Ground-state energy of a 2:1:1 mixture of vortices with Z = 1, 6 and 20 in 2 dimensions

Classical vortices of the species P, Q and R, with charges Z = 1, 6 and 20, fill a plane in the proportions 2:1:1. The pair energy is −Z_i Z_j ln r. A rigid background of charge density −1 neutralizes them, so a formula unit takes the area 28. Bound E₀, the infimum of the energy per formula unit P₂QR over all periodic arrangements, with any cell.

Bounds are rounded outwards (lower ones down, upper ones up). Gaps and other differences come from the printed bounds.

Spread each charge over a disc of radius a. That can only lower the repulsions, and the smeared system's field energy is nonnegative. Undoing the self-energy and the change in the background's attraction leaves (Z²/2)(ln a − 1/4) − πZa²/4 per particle (Onsager, Lieb and Narnhofer). With one radius for all, the best area is ΣZ²/ΣZ = 438/28, so a = 2.231 and E₀ ≥ 11.5 (bounds use the unrounded a). It's better to let each cover just the background that it neutralizes, which gives Z²(½ ln a − 3/8):
species | a | bound per particle | number
P | 0.56419 | −0.66119 | 2
Q | 1.3820 | −7.67674 | 1
R | 2.5231 | 35.10023 | 1
The sum is E₀ ≥ 26.1011.

Neutral crystals can coexist as thick slabs, and their energies add. The table gives Ewald energies per particle. It has the pure crystals and the best compounds tried (overall or for this composition), whose free parameters are tuned within a range.
formula | structure type | if unmixed | change | value, at most
P | triangular | – | – | −0.66055
Q | triangular | – | – | −7.65427
R | triangular | – | – | 35.34975
PQ | checkerboard | −4.15741 | −0.0049 | −4.16231
PQ₂ | snub square | −5.32303 | −0.0032 | −5.32623
PQ₂ | double rows (b/a = 3.73) | −5.32303 | −0.0030 | −5.32602
P₂R | centred honeycomb | 11.34288 | −0.061 | 11.28147
Q₂R | double rows (b/a = 2.71) | 6.68040 | −0.034 | 6.64617
P₄R | squares in squares | 6.54151 | −0.038 | 6.50337
The lowest combination with the right composition is Q + P₂R, with E ≤ 26.1902. Here P₂R is p6mm with a = 5.040, R at (0, 0), P at (1/3, 2/3). This state is 0.0891 above the better smearing bound. Overlaps account (from unrounded values) for 14.5% (P–R), 3.2% (Q–Q) and under 0.1% (R–R), and field energy for the rest.

More generally, replace each pair energy by a smooth h_ij(r) that is no larger. If the matrix of Fourier transforms ĥ_ij(k) is positive semidefinite, the sum of h over all pairs and self-pairs is a sum of squares over k, so keeping k = 0 alone gives E₀ ≥ [Σ n_i n_j ∫(h_ij − v_ij)/28 − Σ n_i h_ii(0)]/2, where n = 2, 1, 1 and v_ij is the true pair energy. A semidefinite program takes h_ij as a Gaussian-smoothed pair energy plus a polynomial in r² times a Gaussian, and interval arithmetic verifies it. Its dual is the relaxed optimum, a set of neighbour shells (uncertified, and counted only above 0.02 neighbours) that no crystal need have. The uniform discs aren't among these functions, which is why a low degree can do worse. The table has the nearest shell of the pairs with R. Gaps are relative to ΣZ² = 438, the coupling of a formula unit.
method | R around P | R around Q | R around R | lower bound | gap | seconds (per Gaussian width)
one radius | – | – | – | 11.5 | 3.4% | –
own radii | – | – | – | 26.1011 | 0.020% | –
degree 3 | – | – | – | 24.38 | 0.41% | 1.1
degree 7 | 2.12 at 3.11 | 4.06 at 3.79 | 3.03 at 4.95 | 26.004 | 0.043% | 2.6
degree 15 | 2.24 at 2.99 | 2.12 at 3.79 | 4.04 at 4.93 | 26.1418 | 0.011% | 4.8
degree 25 | 2.21 at 2.99 | 1.73 at 3.79 | 4.33 at 4.92 | 26.1439 | 0.011% | 15
So 26.1439 ≤ E₀ ≤ 26.1902. For comparison, Q has 6 Q around Q at 2.63; P₂R has 3 P around P at 2.91, 3 R around P at 2.91 and 6 R around R at 5.04.

Do the species mix? For one species with Z = 1 at density 1, the same method proves an energy ε of at least −0.6605588 per particle. By scaling, a fully separated state, whatever its crystals, has E ≥ Σ n Z²(ε + ¼ ln Z) ≥ 26.3743, and the pure crystals above give E ≤ 26.3744. The combination above is lower, so mixing saves between 0.1841 and 0.2305 per formula unit.